Bound states of a waveguide junction with three leads

· · · ← A · · B C ·
· · · · D · E F G ·
· H · · I J K · L M
· N O P Q · R · · ↓
← S · · T · · · · ·

A to T are unit squares. Each arrow continues its row or column to infinity. With hard walls, bound the eigenvalues λₙ of −∇² below the continuum.

Bounds are rounded outwards (lower ones down, upper ones up). Gaps and binding energies come from the printed numbers.

The leads are 1 wide, so the continuum's edge is π² = 9.869604. Cutting off the leads and separating these pieces, with Neumann conditions on all sides that aren't entirely wall, can only lower any level that lies below the edge:

piece | size | hard on | levels/π²
A | 1×1 | right, top | (1/2)² + (1/2)² = 1/2; too high: (1/2)² + (3/2)² = 5/2
BC | 2×1 | left, right, top | (1/2)² + (1/2)² = 1/2; too high: 1 + (1/2)² = 5/4
D | 1×1 | left, right | too high: 1 + 0 = 1
EFG, IJK | 3×1 | left, right | (1/3)² + 0 = 1/9; (2/3)² + 0 = 4/9; too high: 1 + 0 = 1
H | 1×1 | left, right, top | too high: 1 + (1/2)² = 5/4
LM | 2×1 | left, right | (1/2)² + 0 = 1/4; too high: 1 + 0 = 1
N | 1×1 | left | (1/2)² + 0 = 1/4; too high: (1/2)² + 1 = 5/4
OP | 2×1 | bottom, top | too high: 0 + 1 = 1
Q | 1×1 | right | (1/2)² + 0 = 1/4; too high: (1/2)² + 1 = 5/4
R, T | 1×1 | left, right, bottom | too high: 1 + (1/2)² = 5/4
S | 1×1 | right, bottom | (1/2)² + (1/2)² = 1/2; too high: (1/2)² + (3/2)² = 5/2

With ten values below 1, at most ten levels lie there. Hard walls around BCFG (2×2, with 1/2) prove at least one.

Cut each lead off. A hard wall at the cut raises the levels. A Robin wall with the coefficient κ = √(t − ε), where t is that lead's threshold, can only lower any level that lies below the energy ε. With ε at the edge, finite elements (Lehmann–Goerisch from below, Ritz from above) bracket the count:

lead kept, in widths | Robin levels ≥ | hard levels ≤ | count | time
0 | 4.449, 7.131, 7.190, 7.648, 7.809, 8.256, 9.423, 10.02 | 4.454, 7.176, 7.766, 8.067, 9.101, 9.315, 10.12 | 6 to 7 | 0.8 s
1/2 | 4.451, 7.166, 7.597, 7.766, 8.284, 8.834, 9.487, 10.02 | 4.453, 7.171, 7.736, 7.799, 8.650, 9.186, 9.996 | 6 to 7 | 0.9 s
3/2 | 4.451, 7.167, 7.669, 7.772, 8.433, 8.993, 9.544, 9.989 | 4.452, 7.169, 7.679, 7.775, 8.468, 9.054, 9.674, 10.11 | 7 | 0.8 s

Putting ε at each level gives the lower bounds below, and trial tails that decay at the rate κ give the upper ones. Binding is the edge minus the upper bound.

n | κ | lower | upper | binding/edge | gap/binding
1 | 2.327 | 4.45187 | 4.45190 | 54.9% | 0.00055%
2 | 1.643 | 7.16826 | 7.16854 | 27.4% | 0.010%
3 | 1.481 | 7.67408 | 7.67419 | 22.2% | 0.0050%
4 | 1.447 | 7.77406 | 7.77417 | 21.2% | 0.0052%
5 | 1.191 | 8.45061 | 8.45074 | 14.4% | 0.0092%
6 | 0.9195 | 9.02374 | 9.02386 | 8.57% | 0.014%
7 | 0.5287 | 9.58972 | 9.58990 | 2.83% | 0.064%

So exactly seven levels lie below the edge. The maps give the trial probabilities in percent (uncertified), with the sign of ψ, or ± where both signs matter.

n = 1, with under 1% in the leads:
 ·  ·  · <1  ·  · 21 20  ·
 ·  ·  · <1  ·  2 29 27  ·
<1  ·  · <1 <1 <1  ·  1 <1
<1 <1 <1 <1  · <1  ·  ·  ·
<1  ·  · <1  ·  ·  ·  ·  ·

n = 2, with under 1% in the leads (rounding makes the sum 98%):
  ·   ·   ·  <1   ·   ·  <1  <1   ·
  ·   ·   ·  +4   ·  +2  <1  <1   ·
 <1   ·   · +34 +12  +8   ·  <1  <1
 <1  <1  +6 +29   ·  +1   ·   ·   ·
 <1   ·   ·  +2   ·   ·   ·   ·   ·

n = 3, with 4% in the leads:
  ·   ·   ·  <1   ·   ·  <1  <1   ·
  ·   ·   ·  <1   ·  −2  <1  <1   ·
 +5   ·   ·  <1  −1  −5   ·  <1  <1
+49 +12  +1  +1   ·  −1   ·   ·   ·
+19   ·   ·  <1   ·   ·   ·   ·   ·

n = 4, with 1% in the leads:
  ·   ·   ·  <1   ·   ·  <1  −1   ·
  ·   ·   ·  <1   · +17  +3  −2   ·
 +1   ·   ·  −4  +6 +39   ·  −1  <1
 +5  +1  −2 −10   ·  +4   ·   ·   ·
 +2   ·   ·  −1   ·   ·   ·   ·   ·

n = 5, with 10% in the leads:
  ·   ·   ·  <1   ·   ·  −4  −2   ·
  ·   ·   ·  <1   ·  <1  ±2 +11   ·
 <1   ·   ·  <1  +1  +1   · +36 +33
 <1  <1  <1  <1   ·  <1   ·   ·   ·
 <1   ·   ·  <1   ·   ·   ·   ·   ·

n = 6, with 14% in the leads:
  ·   ·   · +26   ·   ·  <1  <1   ·
  ·   ·   · +19   ·  −1  <1  <1   ·
 <1   ·   · +10  +3  −1   ·  <1  <1
 <1  −1  −7 −15   ·  <1   ·   ·   ·
 <1   ·   ·  −3   ·   ·   ·   ·   ·

n = 7, with 24% in the leads:
  ·   ·   · +19   ·   ·  <1  −2   ·
  ·   ·   ·  ±4   ·  +5  +4  −1   ·
 <1   ·   · −14  −7  ±1   ·  <1  <1
 <1  +1  +6  +9   ·  <1   ·   ·   ·
 <1   ·   ·  +3   ·   ·   ·   ·   ·